Sturmian bounds for LiHeH₄⁸⁺ as a piece of the square lattice

Nuclei 1–6, of charges 2, 1, 3, 1, 1, 1, are fixed in the xy plane at (0,1), (1,0), (1,1), (2,1), (2,2) and (3,1), in units of 0.6. An electron in ℝ³, at distances r₁, …, r₆ from them, has H = −½Δ − 2/r₁ − 1/r₂ − 3/r₃ − 1/r₄ − 1/r₅ − 1/r₆ in atomic units. We enclose its ground energy E.

Bounds are rounded outwards (lower ones down, upper ones up), and the ratios Mv/v up for E's lower bound and down for its upper one. Gaps and percentages of −E come from the printed bounds.

The point group is Cs, and no two sites are equivalent. The table gives the distances Rᵢⱼ, the potential of the other charges Zⱼ, and ⟨H⟩ (rounded up) in each nucleus's own 1s orbital. Distances, overlaps and matrices are shown rounded, but used unrounded.
site | to 1 | to 2 | to 3 | to 4 | to 5 | to 6 | Σ Zⱼ/Rᵢⱼ | 1s energy
1 | 0 | 0.849 | 0.6 | 1.2 | 1.34 | 1.8 | 8.31 | −9.17
2 | 0.849 | 0 | 0.6 | 0.849 | 1.34 | 1.34 | 10.0 | −6.68
3 | 0.6 | 0.6 | 0 | 0.6 | 0.849 | 1.2 | 8.68 | −12.6
4 | 1.2 | 0.849 | 0.6 | 0 | 0.6 | 0.6 | 11.2 | −6.93
5 | 1.34 | 1.34 | 0.849 | 0.6 | 0 | 0.849 | 8.62 | −6.35
6 | 1.8 | 1.34 | 1.2 | 0.6 | 0.849 | 0 | 7.20 | −5.79
Site 3 gives E ≤ −12.6, and merging all 9 units of charge gives E ≥ −40.5.

In the inner product of −½Δ + k²/2, k/rᵢ = Σₙ Pᵢₙ/n, where Pᵢₙ projects on the n² Sturmians of shell n about site i (hydrogen orbitals, all with exponent k). So H ≥ −k²/2 exactly when K = Σ ZᵢPᵢₙ/n is at most k (Birman–Schwinger). Past shell N, replacing 1/n by 1/(N+1) raises K and gives a lower bound on E, while replacing it by 0 gives an upper bound. As Σₙ Pᵢₙ = 1, either leaves a finite matrix.

For N = 1, K ≤ 4.5 + ½Σ ZᵢPᵢ₁, and that sum's nonzero eigenvalues are those of Mᵢⱼ = S(Rᵢⱼ)Zⱼ, with the overlap S(R) = (1+kR)e^(−kR). For a positive v, the top one lies between the least and greatest (Mv)ᵢ/vᵢ (Collatz–Wielandt). At k = 6.1, S(0.6) = 0.120, S(0.849) = 0.035, S(1.2) = 0.0055, S(1.34) = 0.0026 and the rest are under 0.0005. Here are M and a v:
M | 1 | 2 | 3 | 4 | 5 | 6 | v | Mv/v
1 | 2 | 0.035 | 0.360 | 0.006 | 0.003 | <0.001 | 1 | 3.123
2 | 0.070 | 1 | 0.360 | 0.035 | 0.003 | 0.003 | 1 | 2.190
3 | 0.240 | 0.120 | 3 | 0.120 | 0.035 | 0.006 | 3 | 3.174
4 | 0.011 | 0.035 | 0.360 | 1 | 0.120 | 0.120 | 1 | 2.365
5 | 0.005 | 0.003 | 0.105 | 0.120 | 1 | 0.035 | 1 | 1.477
6 | <0.001 | 0.003 | 0.017 | 0.120 | 0.035 | 1 | 1 | 1.208
So K ≤ 4.5 + 3.174/2 ≤ 6.1, and E ≥ −18.605.
For the upper bound, K ≥ Σ ZᵢPᵢ₁. At k = 3.7, S(0.6) = 0.350, S(0.849) = 0.179, S(1.2) = 0.064, S(1.34) = 0.042 and S(1.8) = 0.0098. Here are M and a v:
M | 1 | 2 | 3 | 4 | 5 | 6 | v | Mv/v
1 | 2 | 0.179 | 1.049 | 0.064 | 0.042 | 0.010 | 3 | 3.924
2 | 0.359 | 1 | 1.049 | 0.179 | 0.042 | 0.042 | 2 | 4.360
3 | 0.699 | 0.350 | 3 | 0.350 | 0.179 | 0.064 | 5 | 3.735
4 | 0.128 | 0.179 | 1.049 | 1 | 0.350 | 0.350 | 2 | 4.169
5 | 0.083 | 0.042 | 0.538 | 0.350 | 1 | 0.179 | 1 | 4.721
6 | 0.020 | 0.042 | 0.193 | 0.350 | 0.179 | 1 | 0 | –
So K reaches 3.735 ≥ 3.7, and E ≤ −6.845.

More shells, with k tuned, give these bounds in interval arithmetic. Only functions invariant under Cs are needed, as the ground state is positive.
N | functions | tail 9/(N+1) | lower | upper | gap/(−E) | time
1 | 6 | 9/2 | −18.4 | −7.1 | 87% | 40 ms
2 | 24 | 3 | −14.3 | −9.9 | 34% | 30 ms
3 | 60 | 9/4 | −13.5 | −11.7 | 14% | 30 ms
4 | 120 | 9/5 | −13.15 | −12.45 | 5.4% | 50 ms
6 | 336 | 9/7 | −13.03 | −12.83 | 1.5% | 0.1 s
8 | 720 | 1 | −12.988 | −12.906 | 0.63% | 0.6 s
11 | 1716 | 3/4 | −12.972 | −12.936 | 0.28% | 3.7 s
From N = 6 to 11 the gap falls like N^−2.8. The upper bound passes site 3's −12.6 by N = 6. An uncertified Ritz calculation in 312 Gaussians gives −12.958.

A cut only misprices the weight beyond it. Here, uncertified, are the N = 11 trial state's weights ⟨Pᵢₙ⟩ in percent, the Gaussians' ⟨1/rᵢ⟩ = −∂E/∂Zᵢ, and the same derivative of the N = 2 lower bound.
site | n=1 | 2 | 3 | 4 | 5 | 6 | n>6 | ⟨1/rᵢ⟩ | at N=2
1 | 16.5 | 35.3 | 32.1 | 9.3 | 2.8 | 1.2 | 2.8 | 1.75 | 2.12
2 | 11.2 | 38.3 | 36.4 | 7.4 | 2.7 | 1.0 | 3.0 | 1.64 | 1.88
3 | 79.6 | 17.9 | 1.9 | 0.2 | 0.2 | 0.1 | 0.1 | 3.26 | 4.10
4 | 11.9 | 34.3 | 34.4 | 11.1 | 3.6 | 1.5 | 3.2 | 1.61 | 1.82
5 | 2.6 | 15.3 | 34.3 | 27.8 | 9.4 | 4.1 | 6.5 | 1.15 | 1.55
6 | 0.4 | 3.8 | 15.5 | 29.0 | 24.4 | 10.6 | 16.3 | 0.837 | 1.46
So ⟨−½Δ⟩ ≈ −12.96 + 2×1.75 + 1.64 + 3×3.26 + 1.61 + 1.15 + 0.837 ≈ 5.6. Cutting only some sites from 8 shells to 2 drops the lower bound from −12.99 to −13.42 for {6} (3.3% of −E), −13.22 for {5} (1.8%), −13.17 for {1} (1.4%), −13.09 for {4} (0.77%), −13.07 for {2} (0.62%) and −13.01 for {3} (0.15%).

Changing the charge of {2}, at N = 8:
charge | E
0.25 | [−11.797, −11.718]
0.5 | [−12.186, −12.106]
0.75 | [−12.583, −12.501]
1 | [−12.988, −12.906]
1.25 | [−13.404, −13.321]
1.5 | [−13.831, −13.748]
E is concave in it, with slope −⟨1/r₂⟩. So the chords from 1 to 0.25 and 1.5 prove 1.4 ≤ ⟨1/r₂⟩ ≤ 1.85.